Replacing the long-range repulsion in an acyclic C₁₂H₁₄ non-Kekulé diradical by a short-range lower bound

The molecule is C₁₂H₁₄, with the SMILES [CH2]C([CH2])=CC=CC=C(C=C)C=C. Its 12 carbons, numbered in that order, have one π orbital each, and the 11 bonds are 1–2–3, 4–5–…–10, 11–12, 2–4 and 8–11. The Hamiltonian is H = −t Σ hᵢⱼ + U Σ nᵢ↑nᵢ↓ + Σ Vᵢⱼ(nᵢ − 1)(nⱼ − 1), where hᵢⱼ = Σσ (c†ᵢσ cⱼσ + h.c.) hops along a bond. Here t = 2.4 eV and U = 11.13 eV. The geometry is idealized as flat, with bonds of 1.4 Å and 120° angles; 1–2–4–5, 2–4–5–6, 4–5–6–7, 5–6–7–8, 6–7–8–9, 11–8–9–10 and 7–8–11–12 are trans. The last sum has each pair of atoms once. At r Å apart, Vᵢⱼ is the Mataga–Nishimoto form U/(1 + Ur/14.4) rounded to 0.01 eV, which at the shortest distances gives 5.35 eV at 1.40 Å, 3.87 eV at 2.425 Å and 3.52 eV at 2.80 Å.

E₀ is the lowest energy of this finite Pariser–Parr–Pople model with 12 π electrons. How much of the repulsion can a short-range model keep, while staying below it as an operator?

Bounds are rounded outwards (lower ones down, upper ones up), and the uniform repulsion W is rounded down. Errors come from the printed numbers.

Up to one-body terms the repulsion is ½Σᵢⱼ Vᵢⱼnᵢnⱼ, with Vᵢᵢ = U. Some of its rows are:
atom 1: 11.13, 5.35, 3.87, 3.87, 2.88, 2.34, 1.95, 1.68, 1.47, 1.43, 1.65, 1.43
atom 2: 5.35, 11.13, 5.35, 5.35, 3.87, 2.88, 2.34, 1.95, 1.68, 1.65, 1.87, 1.58
atom 3: 3.87, 5.35, 11.13, 3.87, 3.52, 2.62, 2.27, 1.87, 1.65, 1.68, 1.74, 1.49
atom 4: 3.87, 5.35, 3.87, 11.13, 5.35, 3.87, 2.88, 2.34, 1.95, 1.87, 2.27, 1.87
atom 5: 2.88, 3.87, 3.52, 5.35, 11.13, 5.35, 3.87, 2.88, 2.34, 2.27, 2.62, 2.09
atom 6: 2.34, 2.88, 2.62, 3.87, 5.35, 11.13, 5.35, 3.87, 2.88, 2.62, 3.52, 2.62

Put xᵢ = nᵢ − 1, so that Σxᵢ = 0; all eigenvalues below are on such neutral vectors. If V − W is positive semidefinite on them, dropping ½x·(V − W)x can only lower the energy. This is Onsager's argument, and it leaves the repulsion W and a one-body potential. The simpler model's ground state, tried in the full H, also gives an upper bound. A uniform on-site W can be as large as V's least eigenvalue, 4.632 eV, whose charge pattern is (0.01, −0.05, 0.03, 0.06, −0.12, 0.26, −0.40, 0.63, −0.37, 0.17, −0.39, 0.17). With W = 4.63 eV, the dropped term's mean in H's numerical ground state is spread over V's eigenvectors as follows.

eigenvalue v | ⟨x²⟩ along it | ½(v − 4.63)⟨x²⟩
4.632 | 0.5292 | 0.001
4.798 | 0.4979 | 0.042
5.196 | 0.4429 | 0.125
5.577 | 0.4561 | 0.216
5.723 | 0.3993 | 0.218
6.631 | 0.3090 | 0.309
7.259 | 0.1918 | 0.252
7.833 | 0.1788 | 0.286
10.200 | 0.0735 | 0.205
11.251 | 0.0897 | 0.297
19.440 | 0.0288 | 0.213

A small semidefinite program then chooses, for each of three ranges, a W that is positive semidefinite on neutral vectors and makes that mean nearly least, and V − W ⪰ 0 is checked exactly after rounding. The longest-ranged W is not shown. The table has each entry where some W isn't 0.

atom or pair | V | W on-site | W up to one bond
1 | 11.13 | 6.95 | 6.55
2 | 11.13 | 3.81 | 6.57
3 | 11.13 | 6.54 | 7.18
4 | 11.13 | 5.40 | 6.22
5 | 11.13 | 4.47 | 5.59
6 | 11.13 | 4.97 | 5.97
7 | 11.13 | 4.61 | 5.84
8 | 11.13 | 4.30 | 5.84
9 | 11.13 | 3.98 | 6.36
10 | 11.13 | 6.48 | 7.40
11 | 11.13 | 4.15 | 6.51
12 | 11.13 | 6.50 | 7.65
1–2 | 5.35 | 0 | 1.12
2–3 | 5.35 | 0 | 1.18
2–4 | 5.35 | 0 | 0.99
4–5 | 5.35 | 0 | 0.65
5–6 | 5.35 | 0 | 0.61
6–7 | 5.35 | 0 | 0.67
7–8 | 5.35 | 0 | 0.66
8–9 | 5.35 | 0 | 0.68
8–11 | 5.35 | 0 | 0.67
9–10 | 5.35 | 0 | 1.30
11–12 | 5.35 | 0 | 1.53

Each interacting model's energy is certified by Barta's inequality in Lieb's cone of spin-reflection-positive states, in about 16 s. The best determinant found, with Sᶻ = 1, gives −17.754 eV, which is 2.111 eV above the last row's upper bound. Errors are measured from that bound, as shares of this correlation energy.

W | largest eigenvalue of V − W | dropped term's mean in H's state | Σ⟨nᵢ↑nᵢ↓⟩ in the simpler model | E₀ ≥ | E₀ ≤ | lower bound's error
none (Hartree) | 19.44 | 9.565 | degenerate | −33.232 | – | 633%
uniform on-site | 14.81 | 2.164 | 1.89 | −22.345 | −19.469 | 117%
on-site | 14.36 | 1.618 | 1.80 | −21.705 | −19.584 | 87%
up to one bond | 11.14 | 0.734 | 1.70 | −20.661 | −19.791 | 38%
up to two bonds | 7.97 | 0.448 | 1.66 | −20.338 | −19.838 | 22%
all of V | 0.00 | 0.000 | 1.60 | −19.866 | −19.865 | –

Cutting V off in the fluctuations x, while keeping the one-body potential, isn't safe. Taking U alone or U and the bonds' Vᵢⱼ as W leaves least eigenvalues of −6.50 and −7.70 eV in V − W, and gives energies of about −13.570 and −19.823 eV, both above E₀.